Seven quantum particles joined as a network of 8 bonds: bounds from springs

Seven distinguishable particles of mass 1 move in the three-dimensional continuum at zero total momentum. They are bonded along 14, 15, 23, 24, 25, 36, 37, 67, and H = Σpᵢ²/2mᵢ + Σ_bonds v(r), with ħ = 1. Bound the ground-state energy E for v = −1/√r and v = r³.

Bounds are rounded outwards (lower ones down, upper ones up), and the constants in their formulas in the safe direction. Percentages come from the printed numbers.

If the kinetic energy is at least Σap², with each p conjugate to its bond, then E is at least the sum of the lowest levels e(a) of ap² + v. The naive split divides each particle's 1/2m equally among its bonds. Any springs kr²/2 on the bonds give a split that wastes nothing: if their ground state has ⟨r²⟩ = (3/2)D on a bond, then a = kD²/2 and p = Σₗ⟨rₗ·r⟩pₗ/⟨r²⟩ (optimized Hall–Post). In the tables D, a and e are rounded down in turn, and sums count each bond of a row. For k = 1 the normal modes' z = ω² solve (z − 2)(z − 3)(z⁴ − 11z³ + 40z² − 52z + 14) = 0, and are 0.3588, 2, 2.276, 3, 3.589, 4.776, so Σω = ΣD ≈ 9.334.
bonds | naive a | D | a
14, 15 | 1/4 + 1/4 = 1/2 | 1.205013 | 0.726028
23 | 1/6 + 1/6 = 1/3 | 1.210893 | 0.733130
24, 25 | 1/6 + 1/4 = 5/12 | 1.163743 | 0.677148
36, 37 | 1/6 + 1/4 = 5/12 | 1.115378 | 0.622034
67 | 1/4 + 1/4 = 1/2 | 1.154700 | 0.666666

For v = −1/√r, scaling gives e(a) ≥ −0.438042/a^(1/3). The best springs obey k ∝ 1/D^(5/4), solved by iteration (0.06 s) and rounded.
bond | naive e | e at k = 1 | tuned k | D | a | e
14 (×2) | −0.5519 | −0.48738 | 0.81 | 1.33120 | 0.71769 | −0.48926
23 | −0.6318 | −0.48580 | 0.81 | 1.33041 | 0.71684 | −0.48946
24 (×2) | −0.5865 | −0.49884 | 0.87 | 1.25658 | 0.68686 | −0.49648
36 (×2) | −0.5865 | −0.51316 | 1 | 1.12526 | 0.63310 | −0.51015
67 | −0.5519 | −0.50144 | 0.95 | 1.17444 | 0.65517 | −0.50435
Summing over bonds gives E ≥ −4.6335 (naive), −3.98600 (k = 1) and −3.98559 (tuned k). Parabolas α + 0.0275 kr²/2 that touch v lie above it, so envelope theory gives Σα + (3/2)Σω ≤ −5.4662 + 13.1804 × √0.0275, and E ≤ −3.2804. A Gaussian with variances sD has ⟨H⟩ ≤ 3.2951/s − 6.5229/s^(1/4), so E ≤ −3.8696 at s = 2.55. Write it as exp(−ρ²/4s). Any function of this hyperradius ρ sees at most −0.73225∇² − 13.197/√ρ in 18 dimensions, the operator that reproduces those terms, so E ≤ −3.8905.
Thus −3.98559 ≤ E ≤ −3.8905. Relative to the best upper bound, the three splits fall short by 19%, 2.5% and 2.4%, and the envelope misses by 16%. Tuning the springs closes under 1% of the gap left at k = 1.

For v = r³, scaling gives e(a) ≥ 3.45056 a^(3/5). The best springs obey k ∝ √D, solved by iteration (0.05 s) and rounded.
bond | naive e | e at k = 1 | tuned k | D | a | e
14 (×2) | 2.276 | 2.84748 | 1 | 1.206946 | 0.728359 | 2.85296
23 | 1.784 | 2.86416 | 1 | 1.213318 | 0.736070 | 2.87105
24 (×2) | 2.040 | 2.73086 | 0.98 | 1.173105 | 0.674325 | 2.72402
36 (×2) | 2.040 | 2.59524 | 0.97 | 1.130746 | 0.620114 | 2.59043
67 | 2.276 | 2.70541 | 0.98 | 1.168412 | 0.668941 | 2.71095
Summing over bonds gives E ≥ 16.772 (naive), 21.91673 (k = 1) and 21.91682 (tuned k). Parabolas α + 3.06 kr²/2 that touch v lie below it, so envelope theory gives Σα + (3/2)Σω ≥ −4.059 + 13.897 × √3.06, and E ≥ 20.250. A Gaussian with variances sD has ⟨H⟩ ≤ 3.4745/s + 65.091 s^(3/2), so E ≤ 21.991 at s = 0.263. Functions of its hyperradius see at most −0.77212∇² + 0.81877 ρ³ in 18 dimensions, so E ≤ 21.973.
Thus 21.91682 ≤ E ≤ 21.973. Relative to the best upper bound, the three splits fall short by 24%, 0.26% and 0.26%, and the envelope misses by 7.8%. Tuning the springs closes under 1% of the gap left at k = 1.